26 spin-polarized electrons in a two-dimensional parabolic dot

N = 26 spin-polarized electrons have H = Σ½(pᵢ² + rᵢ²) + ΣV(rᵢⱼ) on ℝ², in oscillator units, with V = 0.5/r for each of 325 pair distances r. The ratio of the oscillator length to the effective Bohr radius is thus 0.5. E is the ground-state energy.

Bounds are rounded outwards (lower ones down, upper ones up), and the constants in the tangent and Onsager bounds in the safe direction; a tiny safety margin can shift even round values. Gaps come from the printed numbers.

Filling shells gives 1 × 1 + 2 × 2 + 3 × 3 + 4 × 4 + 5 × 5 + 6 × 6 + 5 × 7 = 126 for V = 0, of which 125 is internal. Keeping fractions x of the internal kinetic energy and y of the trap leaves 125√(xy).

Tangent: convexity in r² gives 1/r ≥ 3/(2 × 3.45) − r²/(2 × 3.45³). Over 325 pairs that uses 26 × 0.5/3.45³ ≤ 0.31659 of the trap, so E ≥ 1 + 125√0.68341 + 243.75/3.45, at least 174.98.

Pairs: give them 0.02 of the kinetic energy and 0.32 of the trap, as 0.04p²/26 + 0.32r²/52 + 0.5/r each. Its levels are certified to be at least 0.2236 in odd states. So E ≥ 1 + 125√(0.98 × 0.68) + 325 × 0.2236 ≥ 175.71. Giving them everything, as Hall and Post do, yields 130.86.

Onsager: centre a countercharge 26 on the centre of mass, ρ = 0, with surface density ∝ √(4.45² − ρ²). In the plane its potential is at least 19.5π(1 − ρ²/39.605)/4.45, and its self-energy is 202.8π/4.45. Spreading each electron on a sphere of radius 4.45/√78 costs at most √78/4.45. As field energy is positive, ΣV + 0.34760 × ½Σρᵢ² ≥ 0.5 × (214.757 − 51.602) up to rounding, so E ≥ 1 + 125√0.65240 + 81.577, at least 183.54.

From above, average the C(7, 5) determinants of least quanta at internal frequency Ω. By relative quanta q, with 1/r in units of √(πΩ/2):
q | pairs | ⟨1/r⟩ | product
1 | 5491/64 | 1/2 | 42.898
3 | 3001/32 | 3/8 | 35.168
5 | 2359/32 | 5/16 | 23.037
7 | 731/16 | 35/128 | 12.493
9 | 1335/64 | 63/256 | 5.133
11 | 165/32 | 231/1024 | 1.163
The sum is 119.892, so the energy is 1 + 62.5(Ω + 1/Ω) + 75.131√Ω, and Ω = 0.77 gives E ≤ 196.23.

Relative to the shift 196.23 − 126, the gaps are 30% for the tangent, 29% for pairs and 18% for Onsager, so 183.54 ≤ E ≤ 196.23.

For other N:
N | free | tangent point | tangent bound | radius | Onsager | Ω | upper
13 | 45 | 2.9 | 58.85 | 3.85 | 59.12 | 0.81 | 64.16
25 | 119 | 3.45 | 164.63 | 4.4 | 172.24 | 0.77 | 184.31
27 | 133 | 3.5 | 185.47 | 4.45 | 195.01 | 0.77 | 208.32
52 | 355 | 4.15 | 523.00 | 5.2 | 572.04 | 0.73 | 603.00